Is there a gap in a weighted Motzkin chain?

Each site of an infinite chain has the states |0⟩, |u⟩, |d⟩, and H = Σhᵢ, where hᵢ acts on 2 consecutive sites as P₁ + P₂ + P₃ + P₄, with orthogonal projectors on
P₁: |0u⟩ − 4|u0⟩
P₂: |d0⟩ − 4|0d⟩
P₃: |00⟩ − 3|ud⟩
P₄: |du⟩
Bound Δ, the infimum of the positive spectrum over all finite defects and domain walls between zero-energy states.

All bounds are rounded outwards (lower ones down, upper ones up). The percentage width comes from the printed bounds, as does the percentage after “at least”, which is rounded down.

The moves conserve the count N(u) − N(d). Up to period 3, the repeating patterns on which no term acts are u and d.

Upper bounds. H maps a finite defect in such patterns only to other shapes and positions of it, and any positive level among these is at least Δ (z is the Bloch phase per step, tried at ±1). A search of hundreds of defects for low levels gave these examples:
- …ddd uuu… cannot move. On it H = 1.
- …uuu 0 uuu… only hops, in steps of 1. On it 17H = 17 − 4z − 4z⁻¹. At z = 1 this is 9/17.
- …ddd 0 uuu… reaches more than 1000 shapes. Keeping 3, 10, 40, 200, 1000 of them, always adding the narrowest neighbour (widths up to 2, 6, 21, 101, 501), and minimizing ⟨H²⟩/⟨H⟩, which ignores zero modes, gives Δ ≤ 0.0864, 0.0598, 0.0598, 0.0598, 0.0598.

On 3 sites, h₁+h₂ splits the strings on which it acts into connected classes:
000 0ud u0d ud0: [[34,−51,0,−51], [−51,163,−40,0], [0,−40,320,−40], [−51,0,−40,163]]/170, eigenvalues 0, 163/170, 177/170, 2
00u 0u0 u00 uud udu (and 1 more with this spectrum): [[27,−40,0,0,−51], [−40,170,−40,0,0], [0,−40,177,−51,0], [0,0,−51,153,0], [−51,0,0,0,323]]/170, characteristic polynomial (x − 1)(7225x⁴ − 28900x³ + 35725x² − 13650x + 576), eigenvalues 0.0480, 0.614, 1, 1.39, …
0uu u0u uu0 (and 1 more with this spectrum): [[1,−4,0], [−4,17,−4], [0,−4,16]]/17, eigenvalues 0, 13/17, 21/17
0du d0u du0: [[33,−4,0], [−4,2,−4], [0,−4,33]]/17, eigenvalues 1/17, 33/17, 2
duu (and 1 more with this spectrum): 1

Lower bounds. Let εₘ be the least nonzero level of m consecutive terms with open ends. Terms more than 1 apart commute, so their products are ≥ 0, and ‖h‖ ≤ 1. Squaring the block and adding its translates, as Knabe did, then gives Δ ≥ (mεₘ − 1)/(m − 1), which no length below makes positive. More flexibly, a semidefinite program makes Σᵢⱼhᵢhⱼ/(m − |i − j|) − γΣhᵢ/m + Y⊗1 − 1⊗Y ≥ 0 on the block, where Y acts on the excited states of m − 1 terms, within each class of strings that they connect. Over all translates Y cancels and only distant products are missing, so H² ≥ γH and Δ ≥ γ.
m | largest matrix | εₘ ≥ | in the class of | unknowns in Y | γ | seconds
2 | 5 | 0.0479 | 00u | 4 | fails (≈ −0.90) | 0.03
3 | 12 | 0.00571 | 0000 | 50 | fails (≈ −0.14) | 0.06
4 | 30 | 0.0111 | 00000 | 371 | 0.0233 | 0.3
5 | 76 | 0.0160 | 000000 | 2625 | 0.0433 | 8
6 | 196 | 0.0209 | 0000000 | – | not run | 0.3

What mattered at m = 4. Each version of that inequality is limited by a worst block state (uncertified), whose products at distance 0, 1, … add up to about the best γ, in units of its energy.
version | % of its energy in the leading parts of h | products by distance | γ
Y = 0 | P₃: 50, P₄: 50, the rest: <1 | 1.000, −1.269, ≈0, ≈0 | none
no products beyond distance 1 | P₄: 51, P₃: 47, P₁: 1, P₂: 1 | 1.000, −1.391 | none
full | P₄: 59, P₃: 39, P₁: 1, P₂: 1 | 1.0000, −1.2986, 0.3096, 0.0123 | 0.0233

So 0.0433 ≤ Δ ≤ 0.0598, a width of 28% of the upper bound. The level ε₆ ≤ 0.0210, with 4, 20, 26, 26, 20, 4% of its energy on successive terms, lies at least 51% below Δ: the ends put it inside the bulk gap.